From density inequalities to an energy bound: Th⁶⁹⁺

Th⁶⁹⁺ (scandium-like thorium) has 21 electrons and a fixed nucleus, with H = Σᵢ(−½∇ᵢ² − 90/rᵢ) + W (continuum, nonrelativistic, atomic units), where W sums 1/rᵢⱼ over 210 pairs. A state with density ρ has kinetic energy T ≥ K∫ρ^(5/3) with K = 2.235 (Lieb–Thirring, with Frank, Hundertmark, Jex and Nam's constant), and ⟨W⟩ ≥ D(ρ) − C∫ρ^(4/3) with C = 1.68 (Lieb–Oxford), where D is the Hartree energy. Use them to bound Th⁶⁹⁺'s lowest energy E.

Bounds are rounded outwards (lower ones down, upper ones up). Gaps and percentages come from the printed numbers.

The Hartree–Fock determinant [Ar] 3d³ ⁴F gives E ≤ −19160. It has T = 19160 against K∫ρ^(5/3) = 13908, and a repulsion 221 below its Hartree energy against the allowance C∫ρ^(4/3) = 472 (ρ spherically averaged). So Lieb–Thirring gives away 5252, or 27% of T, and Lieb–Oxford 251.

Without W, Lieb–Thirring gives E ≥ −1.471 × 90² × 21^(1/3) ≥ −32873, where the exact shells give −90²(2/2 + 8/8 + 11/18) ≥ −21150. To keep W, use D(ρ) ≥ ∫Vρ − D(σ), which drops D(ρ − σ) ≥ 0. Here σ is a sum of Gaussians of charges q and radii a, with the potential V = Σq erf(r/a)/r. Then E ≥ 21μ − D(σ) + ∫min[Kρ^(5/3) − Cρ^(4/3) − (90/r − V + μ)ρ], minimized over ρ at each point. With (q, a) = (0.21, 0.0021), (1.3, 0.0098), (4.8, 0.03), (14.7, 0.08) and μ = −350, E ≥ −30435. That is still 9285 below the bare shells.

Instead, apply Lieb–Thirring only to a share ε of T, just to tame the concave term, and keep the rest exact. As f(ρ) = εKρ^(5/3) − Cρ^(4/3) ≥ −C²ρ/(4εK), that costs about εT + 21C²/(4εK) = 19160ε + 6.63/ε, which suggests ε ≈ 0.019. The full bound is best at ε = 0.018, which leaves 21 electrons in h = −0.491∇² − 90/r + V − C²/(0.072K), a shift of about 17.5. Then (q, a) = (1.3, 0.0098), (6, 0.04), (13.5, 0.12) gives D(σ) ≤ 2134.6 (the unrounded sum of self-energies near 68.8, 359, 606 and cross terms near 214, 164, 723) and, per electron, the lower bounds 1s² −3770.6, 2s² −815.9, 2p⁶ −796.2, 3s² −335.2, 3p⁶ −327.0, 3d³ −313.4, so E ≥ −17522.8 − 2134.6 ≥ −19658.

A better line under f is a tangent to its convex envelope g, taken at the local value of σ: f(ρ) ≥ g(σ) + g′(σ)(ρ − σ). For ε = 0.024, g = f above ρ = (C/(2εK))³ = 3840, where the determinant has about 6.4 electrons. Now h = −0.488∇² − 90/r + V + g′(σ), with (q, a) = (0.2, 0.0052), (1.2, 0.012), (6.5, 0.041), (13.3, 0.13). The tables give its terms at a few radii (adding V's parts as rounded), and then its filled levels beside the unscreened ones.

r | σ | V | g′(σ)
0.01 | 85600 | 20 + 91 + 175 + 115 = 401 | 74.9
0.02 | 22200 | 10 + 59 + 166 + 115 = 350 | 7.66
0.05 | 4770 | 4 + 24 + 119 + 110 = 257 | −12.4
0.1 | 646 | 2 + 12 + 65 + 96 = 175 | −13.2
0.2 | 102 | 1 + 6 + 32 + 65 = 104 | −13.2

subshell | electrons | −90²/(1.952n²) | determinant's orbital energy | level ≥
1s | 2 | −4150 | −3746 | −3721.7
2s | 2 | −1037 | −807 | −810.8
2p | 6 | −1037 | −787 | −793.4
3s | 2 | −461 | −322 | −330.6
3p | 6 | −461 | −313 | −323.2
3d | 3 | −461 | −301 | −310.9

With D(σ) ≤ 2143.8 (the unrounded sum of self-energies near 3.07, 47.9, 411, 543 and cross terms near 20.7, 35.5, 23.1, 206, 138, 716) and ∫[σg′(σ) − g(σ)] ≤ 94.8, E ≥ −17358.5 − 2143.8 − 94.8 ≥ −19598. Other shares, with σ refitted, give:

ε | constant shift: E ≥ | tangent: E ≥ | gain
0.006 | −20160 | −20160 | none
0.01 | −19795 | −19790 | 5
0.05 | −20070 | −19690 | 380
0.1 | −21111 | −19968 | 1143

Evaluating each step in the determinant splits the gap (uncertified):

step | constant, ε = 0.018 | tangent, ε = 0.024
Lieb–Oxford | 251.0 | 251.0
Lieb–Thirring on εT | 94.5 | 126.0
replacing f by a line | 146.8 | 56.3
D(ρ − σ) | 0.5 | 0.3
the rest (orbital relaxation, mesh and rounding) | 5.2 | 4.4

The pointwise, constant and tangent bounds miss the determinant by 59%, 2.6% and 2.3% of its energy. In the last, Lieb–Oxford causes 57% of the gap. The bound −19598 closes 78% of the bare shells' gap. Onsager's smearing, which needs no share of T, gives the best bound, E ≥ −19360. The pointwise, constant and tangent bounds took 0.4, 0.6 and 4 seconds, but the constant one started from the σ of Onsager's bound, which took 1.